Barta's bound for the Heisenberg model on a 10-site fragment of the body-centred cubic lattice

For 10 spins 1/2, H = Σ Sᵢ·Sⱼ over 15 bonds: 1–2, 1–3, 1–4, 2–6, 2–7, 2–8, 3–7, 3–9, 4–7, 4–8, 4–9, 5–9, 7–10, 8–10, 9–10. Bound the lowest energy E with total Sᶻ = 0, and the step from E to the lowest energy with Sᶻ = 1.

Bounds are rounded outwards (lower ones down, upper ones up) unless marked “about”. Errors and the step's range come from the printed bounds.

Rotating the sublattice {1,6,7,8,9} by π about z (Marshall) makes every exchange element −1/2, so E ≥ min Hψ/ψ for any ψ > 0 on the 252 configurations with 5 spins down. By Lieb–Mattis the ground state has spin (5 − 5)/2 = 0, so E is its energy. If a counts antiparallel bonds, ψ = 1 has Hψ/ψ = 3.75 − a. As a is at most 15 and averages 15×2×5×5/(10×9) = 25/3, −11.25 ≤ E ≤ −4.583.

Take ψ = tᵃ with t = 1.26. Exchanging an antiparallel bond's spins adds −½t^(the change in a) to the diagonal energy. The worst configuration at each a:
a | configurations | down spins of the worst | Hψ/ψ
15 | 2 | {1,6,7,8,9} | −3.75 − ½(2t⁻³ + 2t⁻⁴ + 8t⁻⁵ + 3t⁻⁶) ≥ −6.282
13 | 2 | {1,5,7,8,9} | −2.75 − ½(4t⁻³ + 4t⁻⁴ + 4t⁻⁵ + t⁻⁶) ≥ −5.299
12 | 4 | {1,5,6,7,8} | −2.25 − ½(t³ + 2t⁻² + 5t⁻³ + t⁻⁴ + 2t⁻⁵ + t⁻⁶) ≥ −5.769
11 | 12 | {2,3,4,5,8} | −1.75 − ½(t⁴ + 2t⁻¹ + 3t⁻² + 4t⁻³ + t⁻⁴) ≥ −5.947
10 | 36 | {2,3,4,5,7} | −1.25 − ½(t⁵ + 5t⁻¹ + 2t⁻² + 2t⁻³) ≥ −5.952
9 | 52 | {2,3,5,7,8} | −0.75 − ½(t² + 6t + 2) ≥ −6.324
8 | 60 | {1,2,4,5,7} | −0.25 − ½(t³ + 2t² + 5t) ≥ −5.988
7 | 58 | {1,2,4,5,8} | 0.25 − ½(2t⁴ + 3t² + 2t) ≥ −5.912
6 | 20 | {1,2,5,6,8} | 0.75 − ½(t⁶ + t³ + 2t² + 2t) ≥ −5.099
5 | 6 | {1,2,3,6,7} | 1.25 − ½(2t⁵ + 2t³ + t²) ≥ −4.720
So E ≥ −6.324. Raising t worsens the row a = 9, and lowering it a = 15. Numerically, those values of a hold 18% and 29% of the true state's weight.

For comparison, H is the sum of the stars of 1, 3 and 4 bonds around {1,6,7,8,9}, with the minima −(1 + 2)/4, −(3 + 2)/4 and −(4 + 2)/4, so E ≥ −0.75 − 2×1.25 − 2×1.5 = −6.25.

The eigenvector certifies −5.64755 ≤ E ≤ −5.64754. Barta's and Rayleigh's bounds, each optimized, with parameters counted after symmetry and errors relative to that upper end:
  tᵃ (1 parameter): −6.311 (12%) and −5.495 (2.7%)
  a factor per bond (6 parameters): −5.958 (5.5%) and −5.582 (1.2%)
  + pairs at distance 2 (12 parameters): −5.889 (4.3%) and −5.614 (0.59%)
  + all pairs (14 parameters): −5.795 (2.6%) and −5.625 (0.40%)
Rayleigh's best t is about 1.326, and at its unrounded value Barta's bound is about −6.8.

With 4 spins down, such functions give [−5.561, −5.358]. So by them alone the singlet–triplet gap lies between −5.561 + 5.625 = 0.064 and −5.358 + 5.795 = 0.437. That sector's eigenvector certifies [−5.37398, −5.37397], and the two eigenvectors narrow the difference to [0.27356, 0.27358].